Inner projections for two electrons on a sphere, with screened Coulomb repulsion

Two electrons on the surface of a sphere in ℝ³ have H = −½(∇₁² + ∇₂²) + V, with V = 2/(0.25r + r³) along the chord r, for unit radius. E is the lowest level of symmetry ¹D°, whose states are functions of r times (x₁y₂ − x₂y₁)(z₁ − z₂) + (x₁z₂ − x₂z₁)(y₁ − y₂).

Bounds are rounded outwards (lower ones down, upper ones up). Gaps come from the printed numbers.

Write the state as f(r) times the free state with orbital momenta 1 and 2. On f, H = 4 + K + V, and means ⟨…⟩ have the weight r⁵(4 − r²) on [0, 2]. Here Krᵏ = ¼k(k + 8) rᵏ − k(k + 4) rᵏ⁻², so Kr = −5/r + (9/4)r and Kr² = −12 + 5r². Its levels are 0, 5, 12, … ⟨Krᵏ⟩ = 0 and ⟨r⟩ = 32/21 give ⟨r⁻¹⟩ = 24/35, ⟨r²⟩ = 12/5, ⟨r³⟩ = 128/33, ⟨r⁴⟩ = 32/5, ⟨r⁵⟩ = 1536/143, ⟨r⁶⟩ = 128/7 and ⟨r⁷⟩ = 2048/65.

Schwarz's inequality gives V ≥ |g⟩⟨g|/⟨g²/V⟩ for any g. Choosing g = (K − ε)f makes this weaker repulsion solvable: it lifts as many of K's levels above ε as the quadratic form G = ⟨fg⟩ + ⟨g²/V⟩ has negative directions. Try f = 1 + (8/5)r, with Kf = −8/r + (18/5)r and 1/V = (0.25r + r³)/2:
⟨f²⟩ = ⟨1 + (16/5)r + (64/25)r²⟩ = 1 + 512/105 + 768/125 = 31553/2625
⟨f Kf⟩ = ⟨−8/r − 64/5 + (18/5)r + (144/25)r²⟩ = −192/35 − 64/5 + 192/35 + 1728/125 = 128/125
⟨(0.25r + r³)f²⟩ = ⟨(1/4)r + (4/5)r² + (41/25)r³ + (16/5)r⁴ + (64/25)r⁵⟩ = 8/21 + 48/25 + 5248/825 + 512/25 + 98304/3575 = 4252232/75075
⟨(0.25r + r³)f Kf⟩ = ⟨−2 − (16/5)r − (71/10)r² − (284/25)r³ + (18/5)r⁴ + (144/25)r⁵⟩ = 423684/25025
⟨(0.25r + r³)(Kf)²⟩ = ⟨16/r + (248/5)r − (1359/25)r³ + (324/25)r⁵⟩ = 384/35 + 7936/105 − 57984/275 + 497664/3575 = 1119232/75075.
So G ≈ 8.4781 − 28.951ε + 28.320ε², which is never negative and proves nothing.

At ε = 0.612, one level must be lifted:
f = 1 + 1.3r − 0.21r²
g = −6.5/r + 1.908 + 2.1294r − 0.92148r²
⟨fg⟩ ≈ ⟨−6.5/r − 6.542 + 5.9748r + 1.44606r² − 1.645098r³ + 0.1935108r⁴⟩ ≈ −3.566659
⟨g²/V⟩ ≈ ⟨5.28125/r − 3.1005 + 18.119783r − 9.8888712r² − 11.893621r³ + 9.5619653r⁴ + 0.61512901r⁵ − 1.9621995r⁶ + 0.4245627r⁷⟩ ≈ 3.566512.
G ≈ −0.000147 < 0, so E − 4 ≥ 0.612. Bazley's projection on 1, 2, 4, 8 and 16 of K's eigenfunctions gives 0.469, 0.576, 0.6089, 0.61267 and 0.6128097.

Building f from the first n of 1, r, r², …, with Rayleigh–Ritz in the same, encloses E − 4. Gaps are relative to V's shift of this level, about 0.613.
n | lower | upper | gap | time
2 | 0.602 | 0.615 | 2.1% | 8 ms
3 | 0.61210 | 0.61288 | 0.13% | 10 ms
4 | 0.612791 | 0.612814 | 0.0038% | 10 ms
6 | 0.6128098 | 0.6128128 | 0.00049% | 20 ms
8 | 0.612812483 | 0.612812563 | 1.3×10⁻⁵% | 40 ms
So 4.612812483 ≤ E ≤ 4.612812563.